An acceptor in a cubic valence band under uniaxial strain

The Luttinger parameters are γ₁ = 1, γ₂ = 0.2 and γ₃ = 0.4. With spin-3/2 matrices J, in effective atomic units, H = 0.75p² − 0.2Σ_a p_a²J_a² − 0.4Σ_(a<b) p_ap_b(J_aJ_b + J_bJ_a) − 0.25J_z² − 1/r. Enclose E, the lowest level with F_z = L_z + J_z ≡ 1/2 mod 4 and even parity, in the 3D continuum.

Bounds, including intermediate ones, are rounded outwards (lower ones down, upper ones up). Gaps and percentages come from the printed numbers.

The bands' inverse masses are 0.6 and 1.4 along [001], and 0.2 and 1.8 along [111]. At p = 0 the states J_z = 3/2, 1/2, −1/2, −3/2 have energies −0.5625, −0.0625, −0.0625 and −0.5625, so the lowest edge is E₀ = −0.5625. The kinetic energy is ½p·Gp for a 12×12 matrix G, whose symmetric choice has eigenvalues −0.3211 (×4), 1.121 (×4), 1.8 (×2) and 2.6 (×2). The momenta commute, so −0.07iε_abc J_c + 0.27iε_abc J_c³ can be added to G_ab for free, which makes them 0.1920 (×4), 0.2043 (×4), 1.39875 (×2) and 3.80875 (×2).

The kinetic energy is at least 0.0955p², and the sector's lowest Coulomb level has n = 1, so E ≥ −1/(2·0.191·1²) − 0.5625 ≥ −3.1804. From above, the trial function e^(−λr) with nℓ, m, spin = 1s, 0, 1/2 has ⟨H⟩ = 0.5λ² − λ − 0.0625, and λ = 1 gives E ≤ −0.5625.

To prove E ≥ ε, show that H − ε has no negative eigenvalue. For a share t of the kinetic energy, write H − ε = [t(p² + λ²)/2 − 1/r] + W. The bracket is diagonal in the Sturmians, which are Coulomb functions with the common exponent λ and ⟨1/r⟩ = 1. Its entries are tλn − 1, with n = radial nodes + ℓ + 1, so only the first few are negative. W is a sum of squares ‖Xψ‖². Projecting each Xψ on a few Sturmians can only lower it, and leaves a finite matrix (Bazley–Fox).

Take t = 0.19, λ = 3.6 and ε = −1.7938, so that W = ½p·(G − 0.19)p + diag(0.0001, 0.5001, 0.5001, 0.0001). Drop the last term, which is positive. Let c₁ to c₈ be ψ's coefficients on (nℓ, m, spin) = (1s, 0, 1/2), (2s, 0, 1/2), (3s, 0, 1/2), (3d, 2, −3/2), (3d, 1, −1/2), (3d, 0, 1/2), (3d, −1, 3/2), (3d, −2, −3/2). The bracket is nonnegative on all others, and on these it gives
  −0.316c₁² + 0.368c₂² + 1.052c₃² + 1.052c₄² + 1.052c₅² + 1.052c₆² + 1.052c₇² + 1.052c₈².
Projected on n ≤ 2, the term in p·(G − t)p adds
  1.094(c₁ − (√3/3)c₃ + (40√3/81)c₄ − (40√6/243)c₆ + 1.140c₇ − (40√3/243)c₈)²
  + 2.469(c₄ − 0.7591c₅ + 0.4620c₆ − 0.4320c₇ + 0.1080c₈)²
  + 0.2139(c₅ − 2.187c₆ + 0.5871c₇ + 0.9466c₈)²
  + 0.09023(c₆ − 0.08123c₇ − 0.6729c₈)²
  + 0.04631(c₇ − 0.3786c₈)²
  + 0.009934(c₈)².
The sum has the diagonal 0.778, 0.368, 1.42, 4.32, 2.69, 2.87, 3.06, 1.42. Eliminating c₈ down to c₁ gives the pivots 1.42, 2.96, 2.22, 2.02, 2.85, 1.17, 0.368, 0.0026. With no negative pivots, E ≥ −1.7938.

Now every square is projected on n ≤ N + 1 and ℓ ≤ max ℓ + 1. The upper bound is Rayleigh–Ritz's on n ≤ N, with its own λ, and both are checked in interval arithmetic.
N | max ℓ | functions | λ | t | lower | upper | gap/binding | seconds, given λ
1 | 0 | 1 | 3.5 | 0.17 | −1.66 | −0.56 | 2.1 | 0.09
2 | 1 | 2 | 3 | 0.19 | −1.49 | −0.56 | 1.8 | 0.09
3 | 2 | 8 | 3 | 0.15 | −1.28 | −1.012 | 0.51 | 0.06
5 | 4 | 29 | 2.5 | 0.18 | −1.145 | −1.067 | 0.15 | 0.08
7 | 5 | 59 | 2.5 | 0.17 | −1.114 | −1.074 | 0.076 | 0.09
10 | 6 | 156 | 4 | 0.066 | −1.0938 | −1.0839 | 0.019 | 0.1
14 | 7 | 268 | 5 | 0.042 | −1.0888 | −1.0849 | 0.0075 | 0.3
20 | 8 | 640 | 6 | 0.029 | −1.08666 | −1.08581 | 0.0016 | 1
The binding energy obeys 0.52331 ≤ E₀ − E ≤ 0.52416, and relative gaps use its lower end. The earlier lower bounds fall short of the best upper one by 400% (G's least eigenvalue) and 135% (the worked projection).

Keeping only the lowest angular momenta, at N = 14 and the same λ, with t searched afresh:
max ℓ | its weight in ψ at N = 20 (uncertified) | lower | upper
0 | 0.6715 | −1.57 | −0.56
2 | 0.3109 | −1.173 | −1.041
4 | 0.0149 | −1.097 | −1.076

The best Ritz function's moments (uncertified), with the first trial's in brackets, are ⟨1/r⟩ ≈ 1.74 (1.00), ⟨r⟩ ≈ 0.974 (1.50), ⟨p²⟩ ≈ 5.37 (1.00), ⟨J_z⟩ ≈ 0.492 (0.500) and ⟨J_z²⟩ ≈ 0.863 (0.250).

Other levels, bounded the same way:
sector | level | lower | upper | level − E ≥ | ≤
F_z ≡ 3/2 mod 4, even | 1 | −1.3745 | −1.3728 | −0.2887 | −0.2861
F_z ≡ 3/2 mod 4, odd | 1 | −0.79174 | −0.79158 | 0.29407 | 0.29508
F_z ≡ 1/2 mod 4, odd | 1 | −0.75240 | −0.75221 | 0.33341 | 0.33445

Varying the coefficient of J_z²:
coefficient of J_z² | E₀ | binding at least | at most
0 | 0 | 0.8960 | 0.8980
−0.125 | −9/32 | 0.7031 | 0.7055
−0.25 | −0.5625 | 0.52331 | 0.52416
−0.5 | −1.125 | 0.2126 | 0.2202
−1 | −2.25 | 0.06383 | 0.06404